Order of two Bloch levels at L in a hexagonal lattice with space group P3̄m1

A particle in the infinite continuum has H = −∇² + V, with

V = 0.6 C₁ − 0.4 C₂
C₁ = cos(x + z) + cos(y − z) + cos(x − y − z)
C₂ = cos(x − z) + cos(y + z) + cos(x − y + z)

The coordinates are the phases bᵢ·r of the cell's reciprocal basis, so ∇² = ∂x² + ∂x∂y + ∂y² + 1.5∂z², with energies in units of ħ²b₁²/2m. Reciprocal vectors G = (h, j, l) have integer entries, and |G|² = h² + hj + j² + 1.5l².

At Bloch vector k = (1/2, 0, 1/2), sector A is even under (x, y, z) → (−x, −x + y, −z), and odd under (x, x − y, z). Sector B is odd under (x, x − y, z) and (−x, −x + y, −z). Bound their lowest levels, E_A and E_B, and Δ = E_B − E_A.

Bounds are rounded outwards (lower ones down, upper ones up). Percentages and bounds on Δ come from the printed numbers.

Term by term V ≥ −(0.6×3 + 0.4×3) = −3, and subdividing the cell proves V ≥ v = −2.62.

Sector A has symmetrized waves of kinetic energy 1.125, 2.125, 2.125, …, of which 14 are needed.

function | kinetic energy t | mean square
f₁ = sin(x/2 − y) cos(z/2) | 1.125 | 1/4
f₂ = sin(3x/2 − y + z/2) − sin(x/2 + y + z/2) | 2.125 | 1
f₃ = sin(3x/2 − y − z/2) − sin(x/2 + y − z/2) | 2.125 | 1
f₄ = sin(3x/2 − 2y + z/2) + sin(x/2 − 2y − z/2) | 3.625 | 1
f₅ = sin(3x/2 − 2y − z/2) + sin(x/2 − 2y + z/2) | 3.625 | 1
f₆ = sin(x/2 − y) cos(3z/2) | 4.125 | 1/4
f₇ = sin(5x/2 − y − z/2) − sin(3x/2 + y − z/2) | 5.125 | 1
f₈ = sin(3x/2 − y + 3z/2) − sin(x/2 + y + 3z/2) | 5.125 | 1
f₉ = sin(3x/2 − y − 3z/2) − sin(x/2 + y − 3z/2) | 5.125 | 1
f₁₀ = sin(5x/2 − 2y − z/2) − sin(x/2 + 2y − z/2) | 5.625 | 1
f₁₁ = sin(3x/2 − 2y + 3z/2) + sin(x/2 − 2y − 3z/2) | 6.625 | 1
f₁₂ = sin(3x/2 − 2y − 3z/2) + sin(x/2 − 2y + 3z/2) | 6.625 | 1
f₁₃ = sin(5x/2 − y + 3z/2) − sin(3x/2 + y + 3z/2) | 8.125 | 1
f₁₄ = sin(5x/2 − 2y + 3z/2) − sin(x/2 + 2y + 3z/2) | 8.625 | 1

C₁f₁ = (1/4) f₂ + (1/4) f₅ + (1/4) f₈ + (1/4) f₁₂
C₂f₁ = (1/4) f₃ + (1/4) f₄ + (1/4) f₉ + (1/4) f₁₁
Vf₁ = 0.15 f₂ − 0.1 f₃ − 0.1 f₄ + 0.15 f₅ + 0.15 f₈ − 0.1 f₉ − 0.1 f₁₁ + 0.15 f₁₂
C₁f₂ = f₁ + (1/2) f₁₀ + (1/2) f₁₁ + (1/2) f₁₃
C₂f₂ = (1/2) f₅ + f₆ + (1/2) f₇ + (1/2) f₁₄
Vf₂ = 0.6 f₁ − 0.2 f₅ − 0.4 f₆ − 0.2 f₇ + 0.3 f₁₀ + 0.3 f₁₁ + 0.3 f₁₃ − 0.2 f₁₄

So f₁ has energy θ = 1.125, and squared couplings (after normalization) w₂ = 0.15²×4 = 0.09, w₃ = 0.1²×4 = 0.04, w₄ = 0.1²×4 = 0.04, w₅ = 0.15²×4 = 0.09, w₈ = 0.15²×4 = 0.09, w₉ = 0.1²×4 = 0.04, w₁₁ = 0.1²×4 = 0.04 and w₁₂ = 0.15²×4 = 0.09. Orthogonal to f₁ and f₂, H ≥ t + v ≥ 2.125 − 2.62 = −0.495. So E = −0.53 is a lower bound if the Schur complement of H − E on f₁ and f₂ is nonnegative. Each other function lowers that by at most the product of its couplings over t + v − E, which leaves 1/4 × [[a, b], [b, c]], with
a = 1.655 − 0.04/0.035 − 0.13/1.535 − 0.13/3.035 − 0.13/4.535 ≥ 0.355
c = 10.62 − 0.16/1.535 − 0.16/2.035 − 0.16/3.035 − 0.36/3.535 − 0.36/4.535 − 0.36/6.035 − 0.16/6.535 ≥ 10.119
|b| = |0.6 + 0.12/1.535 + 0.12/4.535| ≤ 0.705
As a > 0 and ac ≥ b², E_A ≥ −0.53. From above, f₁ + u f₂ has energy (1.125 + 1.2 u + 8.5 u²)/(1 + 4 u²), and u = −0.14 gives E_A ≤ 1.05.

Sector B starts at t = 1.125, 2.125, 2.125, …, of which 14 are needed.

function | t | mean square
g₁ = sin(x/2 − y) sin(z/2) | 1.125 | 1/4
g₂ = cos(3x/2 − y + z/2) − cos(x/2 + y + z/2) | 2.125 | 1
g₃ = cos(3x/2 − y − z/2) − cos(x/2 + y − z/2) | 2.125 | 1
g₄ = cos(3x/2 − 2y + z/2) − cos(x/2 − 2y − z/2) | 3.625 | 1
g₅ = cos(3x/2 − 2y − z/2) − cos(x/2 − 2y + z/2) | 3.625 | 1
g₆ = sin(x/2 − y) sin(3z/2) | 4.125 | 1/4
g₇ = cos(5x/2 − y − z/2) − cos(3x/2 + y − z/2) | 5.125 | 1
g₈ = cos(3x/2 − y + 3z/2) − cos(x/2 + y + 3z/2) | 5.125 | 1
g₉ = cos(3x/2 − y − 3z/2) − cos(x/2 + y − 3z/2) | 5.125 | 1
g₁₀ = cos(5x/2 − 2y − z/2) − cos(x/2 + 2y − z/2) | 5.625 | 1
g₁₁ = cos(3x/2 − 2y + 3z/2) − cos(x/2 − 2y − 3z/2) | 6.625 | 1
g₁₂ = cos(3x/2 − 2y − 3z/2) − cos(x/2 − 2y + 3z/2) | 6.625 | 1
g₁₃ = cos(5x/2 − y + 3z/2) − cos(3x/2 + y + 3z/2) | 8.125 | 1
g₁₄ = cos(5x/2 − 2y + 3z/2) − cos(x/2 + 2y + 3z/2) | 8.625 | 1

C₁g₁ = (1/4) g₂ − (1/4) g₅ − (1/4) g₈ + (1/4) g₁₂
C₂g₁ = −(1/4) g₃ + (1/4) g₄ + (1/4) g₉ − (1/4) g₁₁
Vg₁ = 0.15 g₂ + 0.1 g₃ − 0.1 g₄ − 0.15 g₅ − 0.15 g₈ − 0.1 g₉ + 0.1 g₁₁ + 0.15 g₁₂
C₁g₂ = g₁ + (1/2) g₁₀ + (1/2) g₁₁ + (1/2) g₁₃
C₂g₂ = (1/2) g₅ − g₆ + (1/2) g₇ + (1/2) g₁₄
Vg₂ = 0.6 g₁ − 0.2 g₅ + 0.4 g₆ − 0.2 g₇ + 0.3 g₁₀ + 0.3 g₁₁ + 0.3 g₁₃ − 0.2 g₁₄

Here θ = 1.125, and w₂ = 0.15²×4 = 0.09, w₃ = 0.1²×4 = 0.04, w₄ = 0.1²×4 = 0.04, w₅ = 0.15²×4 = 0.09, w₈ = 0.15²×4 = 0.09, w₉ = 0.1²×4 = 0.04, w₁₁ = 0.1²×4 = 0.04 and w₁₂ = 0.15²×4 = 0.09. Keeping g₁ and g₂, with E = −0.53 below 2.125 − 2.62:
a = 1.655 − 0.04/0.035 − 0.13/1.535 − 0.13/3.035 − 0.13/4.535 ≥ 0.355
c = 10.62 − 0.16/1.535 − 0.16/2.035 − 0.16/3.035 − 0.36/3.535 − 0.36/4.535 − 0.36/6.035 − 0.16/6.535 ≥ 10.119
|b| = |0.6 − 0.12/1.535 − 0.12/4.535| ≤ 0.496
As a > 0 and ac ≥ b², E_B ≥ −0.53. From above, g₁ + u g₂ has energy (1.125 + 1.2 u + 8.5 u²)/(1 + 4 u²), and u = −0.14 gives E_B ≤ 1.05.

So far −1.58 ≤ Δ ≤ 1.58, which leaves the order open. Now let P project on a sector's n functions of least kinetic energy, listed above or not. Ritz's upper bound ignores the rest. Schur's lower bound keeps the couplings to them, but lowers V to −2.62 among them. Aronszajn's lowers W = V + 2.62 ≥ 0 to WP(PWP)⁻¹PW, and also bounds the second level, which Temple's inequality needs.

sector | n | Ritz (upper) | Schur | Aronszajn | Temple | (upper − best lower)/splitting | time
A | 1 | 1.13 | −0.58 | −0.53 | no bound | 1.2×10⁴% | 4 ms
A | 3 | 1.01 | 0.56 | 0.61 | no bound | 2962% | 3 ms
A | 10 | 0.918 | 0.851 | 0.856 | 0.721 | 459% | 4 ms
A | 23 | 0.8808 | 0.8788 | 0.8788 | 0.8670 | 15% | 5 ms
A | 53 | 0.879322 | 0.879223 | 0.879225 | 0.878165 | 0.72% | 9 ms
A | 120 | 0.87923929 | 0.87923909 | 0.87923909 | 0.87923495 | 0.0015% | 25 ms
B | 1 | 1.13 | −0.58 | −0.53 | no bound | 1.2×10⁴% | 3 ms
B | 3 | 1.01 | 0.58 | 0.63 | no bound | 2814% | 3 ms
B | 10 | 0.926 | 0.869 | 0.872 | 0.751 | 400% | 4 ms
B | 23 | 0.8942 | 0.8923 | 0.8924 | 0.8810 | 13% | 5 ms
B | 53 | 0.892810 | 0.892733 | 0.892735 | 0.891862 | 0.56% | 9 ms
B | 120 | 0.89274552 | 0.89274539 | 0.89274539 | 0.89274255 | 0.00096% | 26 ms

Hence 0.01350610 ≤ Δ ≤ 0.01350643, and A is lower. The table's percentages take the splitting as 0.013506265. Among all the levels at this k (uncertified), E_A is band 5 and E_B is band 6.

First-order perturbation theory gives Δ = 0, missing the splitting. Second order gives 1.125 − 0.13/1 − 0.13/2.5 − 0.13/4 − 0.13/5.5 ≈ 0.88686 for A, which is provably too high, by about 56% of |Δ|. For B it gives 1.125 − 0.13/1 − 0.13/2.5 − 0.13/4 − 0.13/5.5 ≈ 0.88686, which is provably too low, by about 44% of |Δ|.

Against E_A ≈ 0.8792, at n = 10 the Ritz value, 0.9171, is 0.0379 too high and the Schur bound, 0.8517, is 0.0275 too low. The omitted part of the state has mean kinetic energy 6.7 and mean potential −0.5 (uncertified), where the bound assumes −2.62. Giving every omitted function the least of their kinetic energies, 5.625, makes the Schur bound 0.8199, which multiplies its error by 2.2. Using the floor −3 instead makes the Schur bound 0.8421, which multiplies its error by 1.3.